A waveguide of width 5 with three bulges

x | 0 | 2 | 4 | 6 | 12 | 15 | 18 | 21 | 25 | 27
ceiling | 5 | 3 | 4 | 3 | 5 | 1 | 2 | 3 | 5 | 2
floor | 0 | −1 | −2 | −2 | −1 | −2 | −3 | −2 | −3 | −3

Two hard walls run straight between these heights, and level beyond them. Bound the eigenvalues λₙ of −∇² below the continuum.

Bounds are rounded outwards (lower ones down, upper ones up), and all levels with the potential V are rounded down. Gaps and percentages come from the printed numbers.

The continuum's edge is π²/25 = 0.3947842. A cross-section of width w costs at least V = π²/w², so the lowest level of −f″ + Vf is a lower bound. Trial states f(x) times the local transverse ground state instead see W = V + (π²(a² + ab + b²)/3 + (a − b)²/4)/w², where a and b are the floor's and ceiling's slopes. So every level of −f″ + Wf is an upper bound (Born–Huang).

x | w | a, b | Ww²
0 to 2 | 5 to 4 | −1/2, −1 | 19π²/12 + 1/16 = 15.69
2 to 4 | 4 to 6 | −1/2, 1/2 | 13π²/12 + 1/4 = 10.94
4 to 6 | 6 to 5 | 0, −1/2 | 13π²/12 + 1/16 = 10.75
6 to 12 | 5 to 6 | 1/6, 1/3 | 115π²/108 + 1/144 = 10.52
12 to 15 | 6 to 3 | −1/3, −4/3 | 16π²/9 + 1/4 = 17.80
15 to 18 | 3 to 5 | −1/3, 1/3 | 28π²/27 + 1/9 = 10.35
18 to 21 | 5 | 1/3, 1/3 | 10π²/9 = 10.97
21 to 25 | 5 to 8 | −1/4, 1/2 | 17π²/16 + 9/64 = 10.63
25 to 27 | 8 to 5 | 0, −3/2 | 7π²/4 + 9/16 = 17.83

At the energy edge − κ², the solution that decays on the left starts with f′/f = κ. By Sturm, a level lies lower exactly if f has a node or ends with f′/f < −κ. In unit steps, integrate with each step's least V at κ = 0.34, and with its largest W at κ = 0. The integration carries unrounded values.

to x | w there | least V | f′/f | largest W | f′/f
1 | 9/2 | 0.395 | 0.340 | 0.775 | 0.338
2 | 4 | 0.487 | 0.406 | 0.981 | 0.647
3 | 5 | 0.395 | 0.372 | 0.684 | 0.573
4 | 6 | 0.274 | 0.267 | 0.438 | 0.393
5 | 11/2 | 0.274 | 0.207 | 0.356 | 0.253
6 | 5 | 0.326 | 0.210 | 0.430 | 0.230
7 | 31/6 | 0.370 | 0.248 | 0.421 | 0.208
8 | 16/3 | 0.347 | 0.253 | 0.394 | 0.172
9 | 11/2 | 0.326 | 0.240 | 0.370 | 0.125
10 | 17/3 | 0.307 | 0.216 | 0.348 | 0.068
11 | 35/6 | 0.290 | 0.187 | 0.327 | −0.001
12 | 6 | 0.274 | 0.153 | 0.309 | −0.089
13 | 5 | 0.274 | 0.128 | 0.712 | 0.216
14 | 4 | 0.395 | 0.213 | 1.112 | 0.680
15 | 3 | 0.617 | 0.434 | 1.977 | 1.199
16 | 11/3 | 0.734 | 0.603 | 1.150 | 0.919
17 | 13/3 | 0.526 | 0.533 | 0.770 | 0.689
18 | 5 | 0.395 | 0.426 | 0.551 | 0.506
19 | 5 | 0.395 | 0.381 | 0.439 | 0.366
20 | 5 | 0.395 | 0.360 | 0.439 | 0.301
21 | 5 | 0.395 | 0.350 | 0.439 | 0.265
22 | 23/4 | 0.299 | 0.274 | 0.425 | 0.234
23 | 13/2 | 0.234 | 0.178 | 0.321 | 0.128
24 | 29/4 | 0.188 | 0.071 | 0.252 | −0.020
25 | 8 | 0.154 | −0.056 | 0.202 | −0.231
26 | 13/2 | 0.154 | −0.197 | 0.422 | −0.264
27 | 5 | 0.234 | −0.305 | 0.713 | 0.032

The first ends above −0.34 with no node, so no level is below 0.2791. The second fails to show binding. These and finer steps give these levels, where with V only the first is a bound:

step | levels with V | with W
1 | 0.2821, 0.3522 | unbound
1/4 | 0.3002, 0.3701 | 0.3705
1/32 | 0.3062, 0.3755 | 0.3626

Cutting off a lead 1.5 widths down with a Robin wall of coefficient κ leaves a tail that costs at least its threshold minus κ². So λₙ is at least the smaller of that and the cut region's n-th level, which finite elements bound by Lehmann–Goerisch. The same functions, with tails that decay at the rate κ, give upper bounds. Binding is the edge minus the upper bound.

n | κ | lower | upper | binding/edge | gap/binding
1 | 0.2362 | 0.338953 | 0.338958 | 14.1% | 0.0090%

Neumann cuts at x = 0 and 27 leave level 2 at or above 0.4045, so exactly one level lies below the edge. Of the binding energy of λ₁, in steps of 1/32, V gives 159%, and W gives 58%. The stepped V also has one spurious level.